Stability against breakup of a negative biexciton with hole mass 1 and electron mass 12

Five point charges move in continuous three-dimensional space, with H = Σ pᵢ²/2mᵢ + Σᵢ<ⱼ qᵢqⱼ/rᵢⱼ and ħ = 1. Particles 1 to 5 have charges −1, −1, −1, +1, +1 and masses 12, 12, 12, 1, 1. E is the bottom of the spectrum, at zero total momentum. No exclusion principle is imposed, as if identical particles were bosons or all had different internal states. Labels such as 14 name groups of particles. Is there a bound state, and by how much?

All bounds are rounded outwards (lower ones down, upper ones up), with T and the required −V rounded up. Percentages come from the printed numbers and, except the first trial function's, are rounded down.

By the HVZ theorem the continuum starts at the lowest breakup into two fragments. A trial energy proves binding only against lower bounds on those. A fragment with no attraction counts as 0, and a pair with attraction −g/r and ν = 1/mᵢ + 1/mⱼ has −g²/(2ν). Triples are bounded below by a verified local energy (Barta) or by their pairs, and quadruples by a splitting into triples or by H₂'s clamped-nuclei curve. Upper bounds come from Gaussians or from their own breakups. Rounded outwards:
14, 15, 24, 25, 34, 35: g = 1, ν = 13/12, energy [−0.46154, −0.46153]
124, 125, 134, 135, 234, 235: [−0.51359, −0.51222], at least 10% below its pair 14
145, 245, 345: [−0.48932, −0.48513], at least 5.1% below its pair 14
1234, 1235: [−0.80857, −0.51222]
1245, 1345, 2345: [−1.05220, −1.00001]

The breakups, up to symmetry, are:
fragments | their charges | energy
1245 + 3 | 0, −1 | [−1.05220, −1.00001]
124 + 35 | −1, 0 | [−0.97513, −0.97375]
1234 + 5 | −2, +1 | [−0.80857, −0.51222]
145 + 23 | +1, −2 | [−0.48932, −0.48513]
123 + 45 | −3, +2 | 0
The lowest is 1245 + 3.

A first trial function is exp(−Σ aᵢⱼrᵢⱼ²), with a₁₄ = a₁₅ = a₂₄ = a₂₅ = a₃₄ = a₃₅ = 0.065 and the rest zero. Its kinetic energy is (3/2)Σaν ≈ (3/2)(6 × 0.065 × 13/12) ≈ 0.634. Each ⟨1/r⟩ is √(8/(πΩ)), where Ω is the pair's resistance in a network of conductances aᵢⱼ: Ω₁₂ = Ω₁₃ = Ω₂₃ = 15.38, Ω₁₄ = Ω₁₅ = Ω₂₄ = Ω₂₅ = Ω₃₄ = Ω₃₅ = 10.26, Ω₄₅ = 10.26. The potential energy is 3 × 0.4069 − 6 × 0.4982 + 0.4982 ≈ −1.270. The total, about −0.636, is 40% short of −1.05220.

Sums of such Gaussians, symmetrized and with every aᵢⱼ locally optimized as a random search adds terms, under a growing cap on their widths, give in ball arithmetic the upper bounds U. Margins are relative, and rounded down.
Gaussians | U | margin below −1.05220 | below −1.00001 (no proof) | seconds
1 | −0.923 | −12.3% | −7.71% | 0.06
4 | −1.052 | −0.0191% | 5.19% | 0.2
12 | −1.088 | 3.40% | 8.79% | 1.2
35 | −1.09605 | 4.16% | 9.60% | 3.1
100 | −1.09731 | 4.28% | 9.72% | 11
300 | −1.09745 | 4.30% | 9.74% | 68

U first passes −1.05220 with 12 Gaussians. The system is bound, by at least 0.0452. A separate splitting of H into triples gives E ≥ −1.8472, so the binding energy is at most 0.848.

In the last trial state (⟨1/r⟩ is rounded so as to raise the energy, and ⟨r⟩ is uncertified):
pairs | qᵢqⱼ | ⟨1/r⟩ | ⟨r⟩ | ⟨r⟩ of the pair alone
12, 13, 23 | +1 | 0.43409 | 2.66 | –
14, 15, 24, 25, 34, 35 | −1 | 0.66196 | 2.24 | 1.63
45 | +1 | 0.47459 | 2.69 | –
Its potential energy is thus V ≤ −2.1949, and its kinetic energy is found to be T ≤ 0.50024/m₁ + 0.50024/m₂ + 0.50024/m₃ + 0.48621/m₄ + 0.48621/m₅. For other masses the same state, best dilated, gives E ≤ −V²/(4T). That proves binding if it's below each breakup whose fragments don't have opposite charges, since a 1/r tail binds any that do. For a fragment of three or more, lighter particles keep the lower bound, and ones f times as heavy at worst multiply it by f. For example:
change | T | E ≤ | those breakups ≥ | verdict
m₁ × 0.8 | 1.1080 | −1.0870 | −1.0522 (1 + 2345) | bound
m₁ × 1.25 | 1.0892 | −1.1057 | −1.3153 (1245 + 3) | undecided
m₄ × 0.8 | 1.2191 | −0.9879 | −1.0522 (1 + 2345) | undecided
m₄ × 1.25 | 1.0003 | −1.2040 | −1.3153 (1 + 2345) | undecided
m₁, m₂ and m₃ × 0.8 | 1.1288 | −1.0669 | −1.0522 (1 + 2345) | bound
m₁, m₂ and m₃ × 1.25 | 1.0725 | −1.1229 | −1.3153 (1 + 2345) | undecided
m₄ and m₅ × 0.8 | 1.3406 | −0.8984 | −1.0522 (1 + 2345) | undecided
m₄ and m₅ × 1.25 | 0.90300 | −1.3337 | −1.3153 (1 + 2345) | bound
At the original masses it's enough that −V ≥ 2.1493 > √(4 × 1.0975 × 1.05220). The repulsions add up to at most 1.777 and can only raise thresholds, so they could all be 2.5% stronger.